Four strictly correlated electrons in a row of two model atoms

On a continuous line, the density ρ is a sum of normalized peaks, with weights 3.5 for exp(−2|x|) and 0.5 for exp(−|x − 6|). Pairs at distance d repel with w = 1/(d + 1). V is the least mean repulsion of any plan, a joint distribution of the four positions with density ρ.

Bounds on the repulsion are rounded outwards (lower ones down, upper ones up), but the terms of a sum to the nearest. Gaps come from the printed numbers.

Let N(x) be the mean number to the left of x. For falling, convex w, Seidl's plan is optimal (Colombo, De Pascale and Di Marino): draw t uniformly from (0, 1), and put the electrons where N(x) = t, t + 1, t + 2 and t + 3. It keeps the count in every interval as steady as whole numbers allow. Here the electrons' territories meet at x = −0.28, 0.08 and 0.63.

To bound its energy, cut t into K equal slices. Since w is convex, a pair's mean repulsion in a slice is at least w at its mean distance (Jensen), and at most the chord of w there, drawn across all distances that the positions' ranges allow (w at the least, if they are unbounded). For K = 5, with the chords from unrounded positions:
t | ranges of the positions | mean positions | repulsion ≥ | ≤
0 to 0.2 | −∞ to −1.09, −0.28 to −0.19, 0.08 to 0.15, 0.63 to 0.88 | −1.586, −0.233, 0.112, 0.742 | 0.4250 + 0.3706 + 0.3005 + 0.7435 + 0.5063 + 0.6135 ≥ 2.959 | 3.262
0.2 to 0.4 | −1.09 to −0.74, −0.19 to −0.11, 0.15 to 0.23, 0.88 to 1.42 | −0.892, −0.149, 0.189, 1.102 | 0.5737 + 0.4805 + 0.3340 + 0.7474 + 0.4442 + 0.5227 ≥ 3.102 | 3.148
0.4 to 0.6 | −0.74 to −0.54, −0.11 to −0.04, 0.23 to 0.33, 1.42 to 5.08 | −0.63, −0.08, 0.28, 3.02 | 0.6452 + 0.5236 + 0.2151 + 0.7353 + 0.2439 + 0.2674 ≥ 2.630 | 2.813
0.6 to 0.8 | −0.54 to −0.39, −0.04 to 0.01, 0.33 to 0.46, 5.08 to 6.22 | −0.460, −0.015, 0.392, 5.735 | 0.6920 + 0.5400 + 0.1390 + 0.7107 + 0.1481 + 0.1577 ≥ 2.387 | 2.401
0.8 to 1 | −0.39 to −0.28, 0.01 to 0.08, 0.46 to 0.63, 6.22 to ∞ | −0.334, 0.045, 0.537, 7.223 | 0.7252 + 0.5345 + 0.1169 + 0.6702 + 0.1223 + 0.1301 ≥ 2.299 | 2.365

Averaging over the slices, with the last upper bound standing for V in gap/V:
K | V ≥ | V ≤ | gap/V | time
1 | 2.42 | 4.71 | 85% | <0.01 s
2 | 2.65 | 3.26 | 23% | 0.01 s
5 | 2.6754 | 2.7978 | 4.5% | 0.02 s
20 | 2.6972 | 2.7115 | 0.53% | 0.06 s
100 | 2.69903 | 2.70053 | 0.056% | 0.3 s
500 | 2.699184 | 2.699376 | 0.0071% | 2 s

The dual certificate is the Kantorovich potential u, whose slope at x is the leftward force from the other electrons when one is at x. With u(−∞) = 0, uncertified and from unrounded positions:
x | ρ | N(x) | the others | u′ | u
−2 | 0.064 | 0.032 | −0.3, 0.1, 0.7 | 0.31 | 0.97
−1 | 0.47 | 0.237 | −0.2, 0.2, 0.9 | 0.63 | 1.42
0 | 3.5 | 1.751 | −0.4, 0.4, 6.0 | 0.02 | 2.06
1 | 0.48 | 3.265 | −0.9, −0.2, 0.2 | −0.63 | 1.44
2 | 0.069 | 3.473 | −0.7, −0.1, 0.3 | −0.31 | 0.99
3 | 0.021 | 3.508 | −0.6, −0.1, 0.3 | −0.18 | 0.75
4 | 0.035 | 3.533 | −0.6, −0.1, 0.3 | −0.12 | 0.60
5 | 0.092 | 3.592 | −0.5, 0.0, 0.3 | −0.08 | 0.51
6 | 0.25 | 3.750 | −0.4, 0.0, 0.4 | −0.06 | 0.44
7 | 0.092 | 3.908 | −0.3, 0.0, 0.5 | −0.05 | 0.38
8 | 0.034 | 3.966 | −0.3, 0.1, 0.6 | −0.04 | 0.34
9 | 0.012 | 3.988 | −0.3, 0.1, 0.6 | −0.03 | 0.30

Moving the peaks, with their shapes fixed (K = 200):
centres | V ≥ | V ≤
0, 3 | 2.88612 | 2.88685
0, 4.5 | 2.76765 | 2.76830
0, 9 | 2.62756 | 2.62820
0, 12 | 2.59099 | 2.59170